The second electron miniband of a CdZnSe/ZnSe superlattice with eight layers in 28.6 nm

At zero in-plane momentum, an electron's envelope u(z) has H = −(d/dz) p (d/dz) + V, with p = (38.1/m) meV nm² for a relative mass m. These model layers repeat without end:

layer | material | d (nm) | V (meV) | m
1 | ZnSe | 1 | 250 | 0.16
2 | Cd0.3Zn0.7Se | 7 | 0 | 0.14
3 | ZnSe | 1.2 | 250 | 0.16
4 | Cd0.3Zn0.7Se | 7 | 0 | 0.14
5 | ZnSe | 1.2 | 250 | 0.16
6 | Cd0.3Zn0.7Se | 5 | 0 | 0.14
7 | ZnSe | 1.2 | 250 | 0.16
8 | Cd0.3Zn0.7Se | 5 | 0 | 0.14

Enclose miniband 2 for all Bloch vectors, in meV.

All bounds are rounded outwards (lower ones down, upper ones up). Widths, gaps and percentages come from the printed bounds.

A free (Neumann) cut lets u jump, so it can only lower the levels. A hard (Dirichlet) one forces u = 0, and can only raise them. Neither leaves any dependence on the Bloch vector. Cutting all eight interfaces leaves boxes with levels V + p(jπ/d)², from j = 0 if free and j = 1 if hard. Here p ≈ 238.1, 272.143, 238.1, 272.143, 238.1, 272.143, 238.1, 272.143 and pπ²/d² ≈ 2350, 54.82, 1632, 54.82, 1632, 107.4, 1632, 107.4. Rounded outwards, the free levels start 0, 0, 0 and the hard ones 55, 55, 108.

Cutting through the middles of layers 1, 3, 5 and 7 leaves four wells.

between layers | lowest free levels ≥ | lowest hard levels ≤
1 and 3 | 21.4, 92.6 | 40.6, 162.5
3 and 5 | 22.4, 94.7 | 39.8, 159.2
5 and 7 | 33.9 | 69.5
7 and 1 | 32.3 | 71.4

Sorted, these put miniband 2 in [22.4, 40.6] and miniband 3 above 32.3, which doesn't separate them.

Each level is certified by a count. A layer's solution with end values u and w gives ⟨H − E⟩ = a(u² + w²) − 2buw, where q = √(|E − V|/p), a = pq cot qd and b = pq/sin qd (hyperbolic if E < V). Adding these forms gives an exact Schur complement, a cyclic matrix in which neighbouring interfaces couple by −b (the last by +b if u is antiperiodic). So the levels below E number Σ ⌊qd/π⌋, over layers with E > V, plus that matrix's negative pivots (Wittrick–Williams).

By Floquet theory the bottom of miniband 2 is the second antiperiodic level. At E = 30.3, with p and q unrounded in the later columns:

layer | E − V | q | qd | a | b
1 | −219.7 | 0.9605 | 0.961 | 307.22 | 205.10
2 | 30.3 | 0.3337 | 2.336 | −87.16 | 125.87
3 | −219.7 | 0.9605 | 1.153 | 279.40 | 160.47
4 | 30.3 | 0.3337 | 2.336 | −87.16 | 125.87
5 | −219.7 | 0.9605 | 1.153 | 279.40 | 160.47
6 | 30.3 | 0.3337 | 1.668 | −8.89 | 91.24
7 | −219.7 | 0.9605 | 1.153 | 279.40 | 160.47
8 | 30.3 | 0.3337 | 1.668 | −8.89 | 91.24

From the interface before layer 1, the diagonal is 298.33, 220.06, 192.24, 192.24, 192.24, 270.51, 270.51, 270.51 and the corner entry 91.24. These rounded entries have pivots 298, 79.1, −8.2, 3345, 188, 133, 208, 4.3, of the same signs as the exact ones, so the count is 0 + 1 = 1 and the bottom is above 30.3.

The top of miniband 2 is the second periodic level. At E = 32.2:

layer | E − V | q | qd | a | b
1 | −217.8 | 0.9564 | 0.956 | 306.651 | 205.357
2 | 32.2 | 0.3440 | 2.408 | −103.816 | 139.788
3 | −217.8 | 0.9564 | 1.148 | 278.756 | 160.752
4 | 32.2 | 0.3440 | 2.408 | −103.816 | 139.788
5 | −217.8 | 0.9564 | 1.148 | 278.756 | 160.752
6 | 32.2 | 0.3440 | 1.720 | −14.061 | 94.661
7 | −217.8 | 0.9564 | 1.148 | 278.756 | 160.752
8 | 32.2 | 0.3440 | 1.720 | −14.061 | 94.661

From the interface before layer 1, the diagonal is 292.590, 202.835, 174.940, 174.940, 174.940, 264.695, 264.695, 264.695 and the corner entry −94.661. These rounded entries have pivots 293, 58.7, −158, 339, 117, 44.3, 62.2, −3.7, of the same signs as the exact ones, so the count is 0 + 2 = 2 and the top is below 32.2.

Bisecting on the same count gives the levels for each choice of cut:

cut at | bottom ≥ | top ≤ | excess over the last row's width | time
every interface | 0 | 55 | 2873% | –
every barrier | 22.4 | 40.6 | 884% | 0.2 s
middle of layer 1 only | 30.17 | 36.81 | 259% | 64 ms on average
middle of layer 2 only | 25.7 | 40.4 | 695% | –
middle of layer 3 only | 24.98 | 32.38 | 300% | –
middle of layer 4 only | 27.2 | 41.1 | 651% | –
middle of layer 5 only | 29.88 | 35.82 | 221% | –
middle of layer 6 only | 30.25 | 32.67 | 31% | –
middle of layer 7 only | 30.35 | 32.21 | 0.54% | –
middle of layer 8 only | 30.21 | 33.02 | 52% | –
no cut | 30.35 | 32.20 | – | 53 ms

The free cut in layer 3 loses about 5.4 at the bottom. Adding γu² just after it and subtracting γu² just before it changes nothing in the uncut crystal, but makes the bound 30.17 at γ = 670, 30.35 at γ = 1300 and 30.29 at γ = 2700 meV nm. These γ are chosen from the uncut crystal's edge state, as about half, once and twice its p(du/dz)/u ≈ 1334 there.

With no cut, the bottom is also at most 30.36 and the top at least 32.19, so the width lies in [1.83, 1.85]. Miniband 1 ends in [24.79, 24.80], so the gap below lies in [5.55, 5.57]. Miniband 3 starts in [41.64, 41.65], so the gap above lies in [9.44, 9.46].